Necessary and sufficient conditions for the well e^(−r) + 12r²e^(−4r) to bind

In the continuum in three dimensions, H = −∇² − g v(r) (ħ = 1, mass ½), with v(r) = e^(−r) + 12r²e^(−4r). For angular momenta ℓ = 0, 1, 2, 4, 5, 6 and 10, bound the coupling at which the first bound state appears.

Bounds and their coefficients are rounded outwards (lower bounds down, sufficient couplings up). The table of lower bounds and the errors come from the printed numbers.

With t = ln r and λ = ℓ + ½, a sector binds exactly when some w(t), which stands for √r times the radial function, has ∫(w′² + λ²w²) dt < g∫q w² dt, where q = r²v. Hölder's inequality and the sharp Sobolev inequality on the line then require g^p I(p) ≥ C(2λ)^(2p−1), with I(p) = ∫q^p dt and C = p^p Γ(p)²/((p − 1)^(p−1) Γ(2p)) (Glaser–Martin–Grosse–Thirring). p = 1 is Bargmann's condition.

I(1) = ∫ [r e^(−r) + 12r³e^(−4r)] dr = 1 + 9/32 = 41/32 = 1.28125, so g ≥ 64λ/41
I(5/4) = ∫ r^(3/2) (e^(−r) + 12r²e^(−4r))^(5/4) dr ≈ 1.03500, so g ≥ 2.5084λ^(6/5)
I(3/2) = ∫ r²(e^(−r) + 12r²e^(−4r))^(3/2) dr ≈ 0.853521, so g ≥ 2.8381λ^(4/3)
I(2) = ∫ [r³e^(−2r) + 24r⁵e^(−5r) + 144r⁷e^(−8r)] dr = 3/8 + 576/3125 + 2835/65536 ≈ 0.602579, so g ≥ 2.9750λ^(3/2)
I(3) = ∫ [r⁵e^(−3r) + 36r⁷e^(−6r) + 432r⁹e^(−9r) + 1728r¹¹e^(−12r)] dr = 40/243 + 35/324 + 71680/1594323 + 1925/248832 ≈ 0.325329, so g ≥ 2.8076λ^(5/3)
I(4) = ∫ [r⁷e^(−4r) + 48r⁹e^(−7r) + 864r¹¹e^(−10r) + 6912r¹³e^(−13r) + 20736r¹⁵e^(−16r)] dr ≈ 0.185457, so g ≥ 2.6147λ^(7/4)
I(6) = ∫ [r¹¹e^(−6r) + 72r¹³e^(−9r) + 2160r¹⁵e^(−12r) + 34560r¹⁷e^(−15r) + 311040r¹⁹e^(−18r) + 1492992r²¹e^(−21r) + 2985984r²³e^(−24r)] dr ≈ 0.0651785, so g ≥ 2.3518λ^(11/6)
p → ∞ is Hardy's bound. q peaks at r ≈ 1.42, where dq/dr = −r(r − 2)e^(−r) − 48r³(r − 1)e^(−4r) vanishes, and q ≤ 0.65395 gives g ≥ 1.5291λ².

The resulting lower bounds on g are:
ℓ | p = 1 | 5/4 | 3/2 | 2 | 3 | 4 | 6 | ∞
0 | 0.780 | 1.091 | 1.1263 | 1.051 | 0.884 | 0.777 | 0.659 | 0.382
1 | 2.34 | 4.08 | 4.87 | 5.46 | 5.518 | 5.31 | 4.94 | 3.44
2 | 3.90 | 7.53 | 9.62 | 11.7 | 12.92 | 12.996 | 12.61 | 9.55
4 | 7.02 | 15.2 | 21.0 | 28.3 | 34.4 | 36.35 | 37.064 | 30.9
5 | 8.58 | 19.4 | 27.5 | 38.3 | 48.1 | 51.6 | 53.54 | 46.2
6 | 10.1 | 23.7 | 34.4 | 49.3 | 63.5 | 69.1 | 72.73 | 64.6
10 | 16.3 | 42.1 | 65.2 | 101 | 141 | 160 | 175.2 | 168

Martin's s-wave condition is g² ∫v dr ∫r²v dr ≥ 1. Here ∫v dr = 1 + 3/8 = 11/8 = 1.375 and ∫r²v dr = 2 + 9/32 = 73/32 = 2.28125, so g ≥ 0.56.

Any trial w gives a sufficient coupling, the left side's integral over the right's. Calogero's has a kink at r = R, and the Sobolev optimizers are smooth.
ℓ = 0: √min(r/R, R/r) with R = 1.4 gives 1/0.75851, or 1.32. √sech(ln(r/1.4)) gives (3π/8)/1.041446, or 1.13122.
ℓ = 1: min(r/R, R/r)^(3/2) with R = 1.5 gives 3/0.38318, or 7.83. sech²(3 ln(r/1.5)/4) gives (24/5)/0.853770, or 5.623.
ℓ = 2: min(r/R, R/r)^(5/2) with R = 1.4 gives 5/0.24769, or 20.2. sech³(5 ln(r/1.5)/6) gives (64/7)/0.700255, or 13.057.
ℓ = 4: min(r/R, R/r)^(9/2) with R = 1.4 gives 9/0.14266, or 63.1. sech⁵(9 ln(r/1.5)/10) gives (1536/77)/0.537819, or 37.091.
ℓ = 5: min(r/R, R/r)^(11/2) with R = 1.4 gives 11/0.11741, or 93.7. sech⁵(11 ln(r/1.5)/10) gives (512/21)/0.453000, or 53.83.
ℓ = 6: min(r/R, R/r)^(13/2) with R = 1.4 gives 13/0.099687, or 130.5. sech⁸(13 ln(r/1.5)/16) gives (32768/935)/0.477339, or 73.420.
ℓ = 10: min(r/R, R/r)^(21/2) with R = 1.4 gives 21/0.062049, or 339. sech⁸(21 ln(r/1.5)/16) gives (688128/12155)/0.308075, or 183.8.

A validated node count gives the true thresholds, and relative errors are measured from the middle of its interval. The table has them for the better upper bound and for the best finite p above. Its last columns share out the latter's loss, unless that is negligible, between the two inequalities, in the true state (uncertified).
ℓ | between | upper bound's error | p | its error | Hölder's share | Sobolev's
0 | 1.130470 and 1.130471 | 0.066% | 3/2 | 0.37% | 89% | 11%
1 | 5.5775 and 5.5776 | 0.81% | 3 | 1.1% | 62% | 38%
2 | 13.0308 and 13.0309 | 0.20% | 4 | 0.27% | 64% | 36%
4 | 37.0790 and 37.0791 | 0.032% | 6 | 0.041% | 78% | 22%
5 | 53.688 and 53.689 | 0.26% | 6 | 0.28% | 53% | 47%
6 | 73.3585 and 73.3586 | 0.084% | 6 | 0.86% | 51% | 49%
10 | 182.63 and 182.64 | 0.64% | 6 | 4.1% | 51% | 49%